A sum of squares for a Heisenberg magnet on a graph of seven sites and twelve bonds

Site i has spin sᵢ and spin vector Sᵢ (ħ = 1). Enclose the lowest eigenvalue E₀ of
  (a) H = S₁·S₂ + S₁·S₃ + S₁·S₄ + S₂·S₅ + S₂·S₆ + S₃·S₆ + S₃·S₇ + S₄·S₅ + S₄·S₆ + S₄·S₇ + S₅·S₆ + S₆·S₇, with all spins 1/2
  (b) H = S₁·S₂ + S₁·S₃ + 2S₁·S₄ + S₂·S₅ + 3S₂·S₆ + 3S₃·S₆ + S₃·S₇ + 3S₄·S₅ + 2S₄·S₆ + 3S₄·S₇ + S₅·S₆ + S₆·S₇, with all spins 1/2

Bounds are rounded outwards (lower ones down, upper ones up). Percentages come from the rounded numbers as printed.

(a) The aim is to write the energy as a constant plus squares A†A, whose means cannot be negative. Write [i j] for 4Sᵢ·Sⱼ. For spins ½, [i j]² = 3 − 2[i j] and [i j][j k] + [j k][i j] = 2[i k]. H is unchanged by the site permutation (2 3)(5 7). Average the ground state over the group that this generates, and write ≃ between operators that then have equal means. Let K = 4H ≃ 2[1 2] + [1 4] + 2[2 5] + 2[2 6] + 2[4 5] + [4 6] + 2[5 6], and take
  A₁ = 7 + [1 2] + 2[2 5] + 2[2 6] + [5 6]
    A₁² = 79 + 12[1 2] + 24[2 5] + 24[2 6] + 20[5 6] + 4[1 5] + 4[1 6] + 2[1 2][5 6]
  A₂ = 3[1 2] + 4[1 5] + 4[1 6] − 3[5 6]
    A₂² = 150 − 18[1 2] + 24[2 5] + 24[2 6] − 18[1 2][5 6] − 56[1 5] + 14[5 6] − 56[1 6]
  A₃ = 4 + [1 2] + [1 3]
    A₃² = 22 + 6[1 2] + 6[1 3] + 2[2 3] ≃ 22 + 12[1 2] + 2[2 3]
  A₄ = 6 + [1 4] + [4 5] + [4 6] + [4 7]
    A₄² = 48 + 10[1 4] + 10[4 5] + 10[4 6] + 10[4 7] + 2[1 5] + 2[1 6] + 2[1 7] + 2[5 6] + 2[5 7] + 2[6 7] ≃ 48 + 10[1 4] + 20[4 5] + 10[4 6] + 4[1 5] + 2[1 6] + 4[5 6] + 2[5 7]
Let W = 18A₁² + 2A₂² + 25A₃² + 24A₄², and compare it with the energy term by term:
operator | coefficient in W | in 240K
[1 2] | 18·12 + 2·(−18) + 25·12 = 480 | 480
[1 4] | 24·10 = 240 | 240
[2 5] | 18·24 + 2·24 = 480 | 480
[2 6] | 18·24 + 2·24 = 480 | 480
[4 5] | 24·20 = 480 | 480
[4 6] | 24·10 = 240 | 240
[5 6] | 18·20 + 2·14 + 24·4 = 484 | 480
[1 5] | 18·4 + 2·(−56) + 24·4 = 56 | 0
[1 6] | 18·4 + 2·(−56) + 24·2 = 8 | 0
[1 2][5 6] | 18·2 + 2·(−18) = 0 | 0
[2 3] | 25·2 = 50 | 0
[5 7] | 24·2 = 48 | 0
1 | 18·79 + 2·150 + 25·22 + 24·48 = 3424 | 0
So 240K ≃ W − 3424 − 4[5 6] − 56[1 5] − 8[1 6] − 50[2 3] − 48[5 7]. As ⟨W⟩ ≥ 0 and each bracket is −3 or 1, 4E₀ ≥ (−3424 − 4 − 56 − 8 − 50 − 48)/240 = −359/24 ≥ −14.9584.

For an upper bound, take the state with
  S₁ + S₅ + S₆ + S₇ (spin 2) and S₂ + S₃ + S₄ (spin 3/2) coupled to spin 1/2 up, with scalar product −9/2 and ⟨S₁ᶻ⟩ = ⟨S₅ᶻ⟩ = ⟨S₆ᶻ⟩ = ⟨S₇ᶻ⟩ = 1/4, ⟨S₂ᶻ⟩ = ⟨S₃ᶻ⟩ = ⟨S₄ᶻ⟩ = −1/6
In a group of sites at its largest spin p, Sᵢ acts as sᵢ/p times the group's spin, and an inner bond gives sᵢsⱼ. The moments follow from a rule: if spins p and q are coupled to total spin S with Sᶻ = S, the first has the mean z component [S(S+1) + p(p+1) − q(q+1)]/(2S + 2). This gives ⟨H⟩ = −3/8 − 3/8 − 3/8 − 3/8 − 3/8 − 3/8 − 3/8 − 3/8 − 3/8 − 3/8 + 1/4 + 1/4 = −13/4 = −3.25.

Hence −3.7396 ≤ E₀ ≤ −3.25, a gap of 15% of the trial energy's depth below the spectrum's mean (at 0). Numerically (uncertified) E₀ ≈ −3.4748, so the lower bound has 54% of the slack.

(b) Average as before. Let K = 4H ≃ 2[1 2] + 2[1 4] + 2[2 5] + 6[2 6] + 6[4 5] + 2[4 6] + 2[5 6], and take
  A₁ = 7 + [1 4] + 2[4 5] + [4 6] + 2[4 7]
    A₁² = 79 + 12[1 4] + 20[4 5] + 12[4 6] + 20[4 7] + 4[1 5] + 2[1 6] + 4[1 7] + 4[5 6] + 8[5 7] + 4[6 7] ≃ 79 + 12[1 4] + 40[4 5] + 12[4 6] + 8[1 5] + 2[1 6] + 8[5 6] + 8[5 7]
  A₂ = 6 + [1 3] + 2[3 6] + [3 7]
    A₂² = 54 + 10[1 3] + 16[3 6] + 10[3 7] + 4[1 6] + 2[1 7] + 4[6 7] ≃ 54 + 10[1 2] + 16[2 6] + 10[2 5] + 4[1 6] + 2[1 5] + 4[5 6]
  A₃ = 4 + [2 6] + [3 6]
    A₃² = 22 + 6[2 6] + 6[3 6] + 2[2 3] ≃ 22 + 12[2 6] + 2[2 3]
Let W = 9A₁² + 12A₂² + 14A₃²:
operator | in W | in 60K
[1 2] | 12·10 = 120 | 120
[1 4] | 9·12 = 108 | 120
[2 5] | 12·10 = 120 | 120
[2 6] | 12·16 + 14·12 = 360 | 360
[4 5] | 9·40 = 360 | 360
[4 6] | 9·12 = 108 | 120
[5 6] | 9·8 + 12·4 = 120 | 120
[1 5] | 9·8 + 12·2 = 96 | 0
[1 6] | 9·2 + 12·4 = 66 | 0
[5 7] | 9·8 = 72 | 0
[2 3] | 14·2 = 28 | 0
1 | 9·79 + 12·54 + 14·22 = 1667 | 0
So 60K ≃ W − 1667 + 12[1 4] + 12[4 6] − 96[1 5] − 66[1 6] − 72[5 7] − 28[2 3]. Thus 4E₀ ≥ (−1667 − 36 − 36 − 96 − 66 − 72 − 28)/60 = −33.35.

For an upper bound, take a + b + c + d, where a = (1,2)(3,6)(4,7), b = (1,3)(2,6)(4,5), c = (1,4)(2,5)(3,6), d = (1,3)(2,6)(4,7) are products of singlets (↑↓ − ↓↑)/√2, with the free spin up. Between two of them, Sᵢ·Sⱼ is −3/4 or 3/4 times the overlap if their bonds link i to j in an odd or even number of steps, and otherwise 0. So
  ⟨a|H|a⟩ = (3/4)(−1 − 3 − 3) = −21/4
  ⟨a|b⟩ = 1/4, ⟨a|H|b⟩ = (3/16)(−1 − 1 − 3 − 3 − 3 − 3) = −21/8
  ⟨a|c⟩ = 1/4, ⟨a|H|c⟩ = (3/16)(−1 − 2 − 1 − 3 − 3 − 3) = −39/16
  ⟨a|d⟩ = 1/2, ⟨a|H|d⟩ = (3/8)(−1 − 1 − 3 − 3 − 3) = −33/8
  ⟨b|H|b⟩ = (3/4)(−1 − 3 − 3) = −21/4
  ⟨b|c⟩ = 1/4, ⟨b|H|c⟩ = (3/16)(−1 − 1 − 2 − 1 − 3 − 3 − 3 − 2 + 1) = −45/16
  ⟨b|d⟩ = 1/2, ⟨b|H|d⟩ = (3/8)(−1 − 3 − 3 − 3) = −15/4
  ⟨c|H|c⟩ = (3/4)(−2 − 1 − 3) = −9/2
  ⟨c|d⟩ = 1/8, ⟨c|H|d⟩ = (3/32)(−1 − 1 − 2 − 1 − 3 − 3 − 1 − 3 − 2 − 3 + 1 + 1) = −27/16
  ⟨d|H|d⟩ = (3/4)(−1 − 3 − 3) = −21/4
and ⟨H⟩ = [−21/4 + 2·(−21/8) + 2·(−39/16) + 2·(−33/8) − 21/4 + 2·(−45/16) + 2·(−15/4) − 9/2 + 2·(−27/16) − 21/4]/[1 + 2·(1/4) + 2·(1/4) + 2·(1/2) + 1 + 2·(1/4) + 2·(1/2) + 1 + 2·(1/8) + 1] = −441/62 ≤ −7.1129.

Hence −8.3375 ≤ E₀ ≤ −7.1129, a gap of 17% of the trial energy's depth below the spectrum's mean (at 0). Numerically E₀ ≈ −7.6244, so the lower bound has 58% of the slack.